Building the Kantorovich potential of five electrons on 11 sites of a body-centred cubic lattice

A finite lattice model has five electrons, at most one per site. With coordinates in units of 1/√3, the sites are A (0,1,0), B (2,1,0), C (2,3,0), D (1,0,1), E (3,0,1), F (1,2,1), G (3,2,1), H (0,1,2), J (2,1,2), K (2,3,2), L (3,2,3). The Coulomb pair energy 36/r is rounded to w = 36, 31, 22, 19, 18, 14 at squared distances r² = 1, 4/3, 8/3, 11/3, 4, 19/3. The mean occupations are ρ = A 0.5, B 0.5, C 0.5, D 0.4, E 0.3, F 0.9, G 0.4, H 0.4, J 0.4, K 0.4, L 0.3. A plan is a mixture of configurations (lists of occupied sites) with these means, and V is the least mean repulsion of any plan. No quantum state with these occupations has less.

The pair energies are
   B  C  D  E  F  G  H  J  K  L
A 31 22 36 19 36 19 31 22 18 14
B    31 36 36 36 36 22 31 22 19
C       19 19 36 36 18 22 31 19
D          31 31 22 36 36 19 18
E             22 31 19 36 19 22
F                31 36 36 36 22
G                   19 36 36 31
H                      31 22 19
J                         31 36
K                            36

Given any potential u on the sites, call a configuration's repulsion minus its sum of u its net energy. If c is the lowest of the 462 net energies, averaging gives V ≥ c + Σ u_i ρ_i. Start from u = 0. The lowest configuration is ACEHL, so V ≥ c = 22 + 19 + 31 + 14 + 19 + 18 + 19 + 19 + 22 + 19 = 202.

If every lowest configuration has at most k electrons in a set S, but ρ(S) > k, raising u on S by δ gains δ(ρ(S) − k), until a fuller configuration ties. Each step scans many sets for an S with a large gain. It lists the configurations that are lowest, then one that ties with them soonest and its present net energy. A site written twice counts double, and is raised by 2δ.
1. S = BDFGJK has ρ = 3 but gets none from ACEHL. ACDKL has 2 there, at 232, so δ = 30/2 = 15. Now u = (0, 15, 0, 15, 0, 15, 15, 0, 15, 15, 0), c = 202, V ≥ 247.
2. S = FHJ has ρ = 1.7 but gets at most 1 from ACDKL, ACEHL, ADEKL. ABHJK has 2 there, at 261 − 15 − 15 − 15 = 216, so δ = 14. Now u = (0, 15, 0, 15, 0, 29, 15, 14, 29, 15, 0), c = 188, V ≥ 256.8.
3. S = ABCFG has ρ = 2.8 but gets 2 from ABHJK, ACEHL, BCHJK. ABCHL has 3 there, at 226 − 15 − 14 = 197, so δ = 9. Now u = (9, 24, 9, 15, 0, 38, 24, 14, 29, 15, 0), c = 170, V ≥ 264.
4. S = BDEFJ has ρ = 2.5 but gets at most 2 from ABCHL, ABGHK, ABGHL, ABHJK, ACEHL, BCHJK. BEFHL has 3 there, at 253 − 24 − 38 − 14 = 177, so δ = 7. Now u = (9, 31, 9, 22, 7, 45, 24, 14, 36, 15, 0), c = 156, V ≥ 267.5.
5. S = ACFGJ has ρ = 2.7 but gets at most 2 from ABHJK, BCHJK, BEFHL, CDEFL. ACEFJ has 4 there, at 270 − 9 − 9 − 7 − 45 − 36 = 164, so δ = 8/2 = 4. Now u = (13, 31, 13, 22, 7, 49, 28, 14, 40, 15, 0), c = 148, V ≥ 270.3.
6. S = ABCDEFGHK has ρ = 4.3 but gets 4 from ABHJK, ACEFJ, ACGHJ, ADFGL, BCHJK, CDEFL. AEFGH has 5 there, at 263 − 13 − 7 − 49 − 28 − 14 = 152, so δ = 4. Now u = (17, 35, 17, 26, 11, 53, 32, 18, 40, 19, 0), c = 132, V ≥ 271.5.
7. S = FK has ρ = 1.3 but gets at most 1 from ABHJK, ACEFJ, ACGHJ, ADFGL, AEFGH, BCHJK, CDEFL. BEFHK has 2 there, at 270 − 35 − 11 − 53 − 18 − 19 = 134, so δ = 2. Now u = (17, 35, 17, 26, 11, 55, 32, 18, 40, 21, 0), c = 130, V ≥ 272.1.
8. S = ABCDFH has ρ = 3.2 but gets 3 from ABHJK, ACEFJ, ADFGL, AEFGH, BCHJK, BEFHK, CDEFL. BCFHL has 4 there, at 258 − 35 − 17 − 55 − 18 = 133, so δ = 3. Now u = (20, 38, 20, 29, 11, 58, 32, 21, 40, 21, 0), c = 121, V ≥ 272.7.
9. S = CFGK has ρ = 2.2 but gets at most 2 from ABHJK, ACEFJ, ADFGL, AEFGH, BCFHL, BCHJK, BEFHK, CDEFL. ADFGK has 3 there, at 284 − 20 − 29 − 58 − 32 − 21 = 124, so δ = 3. Now u = (20, 38, 23, 29, 11, 61, 35, 21, 40, 24, 0), c = 115, V ≥ 273.3.
10. S = BDFJ has ρ = 2.2 but gets at most 2 from ACEFJ, ADFGK, ADFGL, AEFGH, BCFHL, BCHJK, BEFHK, CDEFK, CDEFL, CDFGH. ABFJK has 3 there, at 299 − 20 − 38 − 61 − 40 − 24 = 116, so δ = 1. Now u = (20, 39, 23, 30, 11, 62, 35, 21, 41, 24, 0), c = 113, V ≥ 273.5.
11. S = ABBCEGG has ρ = 3.1 but gets at most 3 from ABFJK, ACEFJ, ADFGK, ADFGL, BCDFL, BCFHJ, BCFHL, BCHJK, BEFHK, CDEFK, CDEFL, CDFGH. ABCJK has 4 there, at 261 − 20 − 39 − 23 − 41 − 24 = 114, so δ = 1. Now u = (21, 41, 24, 30, 12, 62, 37, 21, 41, 24, 0), c = 110, V ≥ 273.6.

The lowest configurations can now be mixed into ρ, and such a plan attains the bound:
probability | configuration | repulsion | sum of u
0.2 | ACEFJ | 22 + 19 + 36 + 22 + 19 + 36 + 22 + 22 + 36 + 36 = 270 | 160
0.1 | ABFJK | 31 + 36 + 22 + 18 + 36 + 31 + 22 + 36 + 36 + 31 = 299 | 189
0.1 | ADFGK | 36 + 36 + 19 + 18 + 31 + 22 + 19 + 31 + 36 + 36 = 284 | 174
0.1 | ADFGL | 36 + 36 + 19 + 14 + 31 + 22 + 18 + 31 + 22 + 31 = 260 | 150
0.1 | BCDFL | 31 + 36 + 36 + 19 + 19 + 36 + 19 + 31 + 18 + 22 = 267 | 157
0.1 | BCHJK | 31 + 22 + 31 + 22 + 18 + 22 + 31 + 31 + 22 + 31 = 261 | 151
0.1 | BEFHK | 36 + 36 + 22 + 22 + 22 + 19 + 19 + 36 + 36 + 22 = 270 | 160
0.1 | BFGHL | 36 + 36 + 22 + 19 + 31 + 36 + 22 + 19 + 31 + 19 = 271 | 161
0.1 | CDFGH | 19 + 36 + 36 + 18 + 31 + 22 + 36 + 31 + 36 + 19 = 284 | 174
Hence V = 0.2·270 + 0.1·299 + 0.1·284 + 0.1·260 + 0.1·267 + 0.1·261 + 0.1·270 + 0.1·271 + 0.1·284 = 273.6, which is 48.96 below the mean field, Σ_{i<j} w_ij ρ_i ρ_j = 322.56. Relative to that 48.96, the gap was 146% initially, 20% after step 3, 4.3% after step 6, 0.61% after step 9 and 0.20% after step 10.

Other starting points would have given:
trial potential | u, rounded | lowest | V ≥ | gap
the Hartree potential Σ_{j≠i} w_ij ρ_j | 119, 139, 121, 133, 118, 135, 137, 123, 145, 128, 108 | BCHJK | 250.2 | 48%
the Fermi–Amaldi potential, 4/5 of Σ_{j≠i} w_ij ρ_j | 95, 111, 97, 107, 94, 108, 110, 98, 116, 102, 87 | ACEHL | 247.2 | 54%
the potential of ρ less the one unit of charge nearest the site (its own first) | 101, 121, 103, 112, 93, 132, 116, 101, 124, 106, 83 | ABCJK, BCHJK | 263.7 | 20%